A donor in a square quantum well in a strong magnetic field

A unit charge sits at the origin, and the electron is kept to −1 < z < 1 by hard walls, with no image forces. In effective atomic units the nonrelativistic electron has H = ½(p + A)² − 500 − 1/r, with A = 500(−y, x, 0), so B = 1000, and the lowest Landau level is at 0. In the 3D continuum, enclose E, the lowest level with L_z = 0.

Bounds, including those on constants and percentages, are rounded outwards (lower ones down, upper ones up), as are the least and greatest depths. Gaps and percentages come from the printed numbers.

Binding is measured from the empty well's lowest level, (1/8)π² ≈ 1.23370.

The Landau level n costs 1000n. Let Vₙ(z) be the attraction's element between levels 0 and n. A unit charge at the origin has V₀ = √500·g, with ζ = √500·|z| and g = √π exp(ζ²) erfc ζ. That peaks at √(500π) ≤ 39.7, where (Vₙ/V₀)² = 1/4, 9/64 and 25/256 for n = 1, 2, 3, and falls as 1/|z| − 0.001/|z|³. On n ≥ 1, a computed matrix norm gives 1/r ≤ 1.61n√B, so the attraction and E use at most 1.61/√1000 + 1.2338/1000 ≤ 0.053 of those levels' cost. Completing the square on them puts E between the lowest levels of the 1D wells V₀ and
  W = V₀ + Y/0.947,  Y = Σ Vₙχₙ over all n ≥ 1.
Freezing z gives χₙ = Vₙ/(1000n), and Schur's test allows the smoothed χₙ = (1000n + ½p_z²)⁻¹Vₙ, taken on the whole line. The table's Y is summed from unrounded Vₙ.
z | axial attraction | V₀ | V₁ | V₂ | frozen Y | smoothed Y
0 | ∞ | 39.6 | 19.8 | 15 | 0.69 | 0.35
0.01 | 100 | 31.3 | 12.2 | 7.8 | 0.20 | 0.16
0.02 | 50.0 | 25.5 | 7.86 | 4.2 | 0.075 | 0.076
0.04 | 25.0 | 18.2 | 3.61 | 1.4 | 0.014 | 0.019
0.08 | 12.5 | 11.1 | 1.06 | 0.23 | 0.0011 | 0.0018
0.2 | 5.00 | 4.88 | 0.109 | 0.0068 | 1.2e-5 | 1.4e-5
0.8 | 1.25 | 1.25 | 0.00194 | 8.9e-6 | 3.7e-9 | 3.8e-9

The nodes of u″ = −q²u, q² = 2(depth + ε), count the levels below ε. Take ε = −9.17 with the frozen W's greatest depth in each step, and ε = −6.17 with V₀'s least. Start from u′(0) = 0, by symmetry, and carry q and u′/u unrounded.
z | greatest | q | final u′/u | least | q | final u′/u
0 to 0.008 | 40.4 | 7.90 | −0.500 | 32.7 | 7.28 | −0.425
0.008 to 0.017 | 33.1 | 6.92 | −0.936 | 27 | 6.45 | −0.803
0.017 to 0.028 | 27.2 | 6.00 | −1.35 | 22 | 5.63 | −1.16
0.028 to 0.04 | 22.2 | 5.10 | −1.69 | 18.1 | 4.88 | −1.47
0.04 to 0.06 | 18.2 | 4.25 | −2.12 | 13.8 | 3.91 | −1.83
0.06 to 0.08 | 13.9 | 3.08 | −2.41 | 11 | 3.11 | −2.10
0.08 to 0.11 | 11.2 | 2.01 | −2.73 | 8.46 | 2.14 | −2.39
0.11 to 0.14 | 8.49 | 1.17i | −2.93 | 6.81 | 1.13 | −2.61
0.14 to 0.2 | 6.84 | 2.16i | −3.22 | 4.86 | 1.62i | −2.91
0.2 to 0.31 | 4.89 | 2.93i | −3.51 | 3.19 | 2.44i | −3.31
0.31 to 1 | 3.21 | 3.45i | −107 | 0.998 | 3.22i | 42.2 (after a node)
With 0 and 1 nodes in z > 0, −9.17 ≤ E ≤ −6.17.

With fine steps, and χ₁ to χ_N smoothed and used in the trial f(z)(|0⟩ + Σχₙ|n⟩):
N | lower | upper | gap/binding | seconds
0 | −7.644 | −7.611 | 0.37% | 0.2
1 | −7.639 | −7.627 | 0.14% | 0.2
3 | −7.6367 | −7.6316 | 0.058% | 0.2
10 | −7.6361 | −7.6332 | 0.033% | 0.2
40 | −7.6360 | −7.6335 | 0.028% | 0.2
Relative gaps use the electron's binding energy at the best upper bound, 8.8672. The adiabatic approximation, which keeps V₀ alone, has its level between −7.6125 and −7.6119. So the fine steps account for a gap of at most 0.0068%, and that approximation misses between 0.23% and 0.28% of the binding.

The adiabatic state has ⟨V₀⟩ ≈ 11.0 and √⟨z²⟩ ≈ 0.213 (uncertified), and rms distance from the axis √(2/1000) ≈ 0.0447.

Varying the lower wall's z at fixed width:
lower wall's z | lower | upper
0 | −0.10771 | −0.10756
−0.25 | −4.4417 | −4.4394
−0.5 | −7.1410 | −7.1383
−0.75 | −7.5762 | −7.5737
−1 | −7.6360 | −7.6335